A ring of 20 squares around 1/2 of a flux quantum

· · · A · ·
B C D E F ·
G ○ ○ H I J
K L M N O ·
P Q R S · ·
· · · T · ·

A flux f = 1/2 threads the hole ○, and the lettered unit squares are field-free, with Neumann walls. Bound the lowest eigenvalue λ₁ of the continuum magnetic Laplacian.

Bounds, including those on the difference between two levels, are rounded outwards (lower ones down, upper ones up). Gaps and that difference come from the printed bounds.

For an upper bound, let ψ have constant modulus, and let its phase change only across the strips from the hole to the outside: C, D and G of length 1; LQ and MR of length 2; HIJ of length 3. They add like resistors, to Σ1/length = 13/3, so λ₁ ≤ π²/(20×13/3) ≤ 0.114.

From below, split ψ into its means on the squares and a remainder, which costs at least π². That gives 1/λ₁ ≤ 1/a + 1/π², where a is the lowest level of the squares' graph Laplacian, with the phase π on KL and PQ. Less 0.0394, that matrix has these Gaussian pivots:

square | neighbours | diagonal | pivot
A | E | 0.9606 | 0.961
B | C G | 1.9606 | 1.961
C | B D | 1.9606 | 1.451
D | C E | 1.9606 | 1.271
E | A D F H | 3.9606 | 2.133
F | E I | 1.9606 | 1.492
G | B K | 1.9606 | 1.127
H | E I N | 2.9606 | 2.319
I | F H J O | 3.9606 | 2.524
J | I | 0.9606 | 0.564
K | G L P | 2.9606 | 2.045
L | K M Q | 2.9606 | 2.472
M | L N R | 2.9606 | 2.556
N | H M O S | 3.9606 | 2.927
O | I N | 1.9606 | 0.622
P | K Q | 1.9606 | 1.353
Q | L P R | 2.9606 | 1.374
R | M Q S | 2.9606 | 1.353
S | N R T | 2.9606 | 1.042
T | S | 0.9606 | 0.00071

All 20 are positive, so a > 0.0394 and λ₁ ≥ 0.0392. On Crouzeix–Raviart triangles of diameter h:

h | edges | Liu's bound | linear Ritz | gap/Ritz | time
1 | 135 | 0.0429 | 0.0526 | 18% | 20 ms
1/2 | 510 | 0.0453 | 0.0493 | 8.1% | 30 ms
1/4 | 1980 | 0.0464 | 0.0480 | 3.3% | 60 ms
1/8 | 7800 | 0.04686 | 0.04748 | 1.3% | 0.4 s

Given Liu's bound on a higher level, Lehmann–Goerisch with quartic elements encloses two.

f | graph bound | given | λ₁ | λ₂ | strips' bound
1/10 | 0.00238 | λ₃ ≥ 0.354 | 0.002861 to 0.002862 | 0.2383 to 0.2384 | 3π²/6500 ≤ 0.00456
1/5 | 0.00939 | λ₃ ≥ 0.395 | 0.01122 to 0.01123 | 0.2008 to 0.2009 | 3π²/1625 ≤ 0.0183
3/10 | 0.0201 | λ₃ ≥ 0.438 | 0.02422 to 0.02423 | 0.1643 to 0.1644 | 27π²/6500 ≤ 0.0410
2/5 | 0.0325 | λ₃ ≥ 0.474 | 0.03909 to 0.03910 | 0.1347 to 0.1349 | 12π²/1625 ≤ 0.0729
9/20 | 0.0373 | λ₃ ≥ 0.485 | 0.04487 to 0.04488 | 0.1252 to 0.1253 | 243π²/26000 ≤ 0.0923
1/2 | 0.0392 | λ₃ ≥ 0.49 | 0.04716 to 0.04717 | 0.1217 to 0.1218 | 3π²/260 ≤ 0.114

At f = 1/2 they avoid crossing by 0.0745 to 0.0747, and the lower quartic state has these probabilities, in percent and uncertified:

  ·   ·   · 4.9   ·   ·
0.1 0.3 2.3 4.9 6.2   ·
1.1   ○   ○ 6.1 6.8 7.4
3.3 4.8 6.2 6.9 7.2   ·
4.5 5.4 6.5 7.3   ·   ·
  ·   ·   · 7.8   ·   ·